An electron around a charged core in a spherical shell with a Neumann wall: local-energy bounds

In effective atomic units, H = −½∇² − 1/r acts in the 3D continuum region 3 < r < 6, with ∂ψ/∂r = 0 at r = 3 and ψ = 0 at r = 6. Bound E, the lowest level with ℓ = 0, from both sides. Levels are counted within that sector.

Bounds, including intermediate ones, are rounded outwards (lower ones down, upper ones up). Gaps and shortfalls come from the printed numbers.

Since −1/r ≥ −1/3, and the lowest level without it is at least 0.2286, E ≥ −0.1048.

Put r = 3 + 3x and write the radial function as f(x)/r. On 0 < x < 1,
  Hf = [−(1 + x)f″ − 6f]/(18 + 18x).
The boundary conditions are f′(0) = f(0) and f(1) = 0. If f > 0 inside, E lies between the extremes of the local energy e = Hf/f (Barta). For e to stay finite, f needs f″(1) = 0.

Degree 3 allows:
  f = (1 − x)(1 + 2x − x²) = 1 + x − 3x² + x³,
  f′ = 1 − 6x + 3x²,
  f″ = −6 + 6x,
  (18 + 18x)·Hf = −6x + 12x² − 6x³,
  e = (−x + x²)/(3 + 9x + 3x² − 3x³).
Expand both polynomials in x^j(1 − x)^(3 − j):
j | numerator | denominator | ratio
0 | 0 | 3 | 0.0000
1 | −1 | 18 | −0.0556
2 | −1 | 30 | −0.0333
3 | 0 | 12 | 0.0000
The denominators are positive, so f has no other zero and e is a weighted mean of the ratios. Rows 1 and 0 prove −0.0556 ≤ E ≤ 0.0000. Subdivision sharpens that to −0.0358 ≤ E ≤ 0.0001, with e least near x = 0.32.

Degree 8 does better:
  f = (1 − x)(276 + 552x − 206x² − 183x³ + 163x⁴ − 65x⁵ + 16x⁶ − 2x⁷) = 276 + 276x − 758x² + 23x³ + 346x⁴ − 228x⁵ + 81x⁶ − 18x⁷ + 2x⁸,
  f′ = 276 − 1516x + 69x² + 1384x³ − 1140x⁴ + 486x⁵ − 126x⁶ + 16x⁷,
  f″ = −1516 + 138x + 4152x² − 4560x³ + 2430x⁴ − 756x⁵ + 112x⁶,
  (18 + 18x)·Hf = −140 − 278x + 258x² + 270x³ + 54x⁴ − 306x⁵ + 158x⁶ − 4x⁷ − 12x⁸,
  e = (−70 − 209x − 80x² + 55x³ + 82x⁴ − 71x⁵ + 8x⁶ + 6x⁷)/(2484 + 7452x + 3114x² − 3501x³ − 180x⁴ + 882x⁵ − 441x⁶ + 126x⁷ − 18x⁸).
Expand both polynomials in x^j(1 − x)^(8 − j):
j | numerator | denominator | ratio
0 | −70 | 2484 | −0.028180
1 | −769 | 27324 | −0.028144
2 | −3503 | 124830 | −0.028062
3 | −8734 | 310779 | −0.028104
4 | −13058 | 463725 | −0.028159
5 | −12028 | 427356 | −0.028145
6 | −6712 | 238869 | −0.028099
7 | −2091 | 74385 | −0.028111
8 | −279 | 9918 | −0.028131
Rows 0 and 2, rounded outwards, prove −0.028181 ≤ E ≤ −0.028062. Subdivision sharpens that to −0.028181 ≤ E ≤ −0.028111, with e least at x = 0.

The next level in the sector is Δ ≈ 1.13 higher. Polynomials fitted to flatten e about a numerical solution's energy, checked exactly, give:
degree | lower | upper | gap/Δ | seconds
5 | −0.0312 | −0.0243 | 0.0061 | 0.007
7 | −0.028160 | −0.028093 | 5.9e-5 | 0.01
9 | −0.02812662 | −0.02812598 | 5.7e-7 | 0.02

At E ≈ −0.02813 the eigenfunction's series begins 1 + x − 2.75x² + 0.0844x³ + 1.26x⁴ − 0.847x⁵, and f/276 begins 1 + x − 2.75x² + 0.0833x³ + 1.25x⁴ − 0.826x⁵. The printed f of degree 8 has ⟨r⟩ ≈ 3.968, against 3.968 for the eigenfunction (both uncertified). Its bounds are 6.2e-5 Δ apart, while its mean energy agrees with E to 1e-8 Δ. The comparison bound falls short of the best upper bound by 0.068 Δ (potential's minimum).

The sector's lowest level of H + g/r is concave in g, with slope ⟨1/r⟩. Local-energy bounds put it above −0.002333 at g = 0.1, above −0.053946 at g = −0.1 and below −0.028126 at g = 0. The two chords give 0.25793 ≤ ⟨1/r⟩ ≤ 0.25820.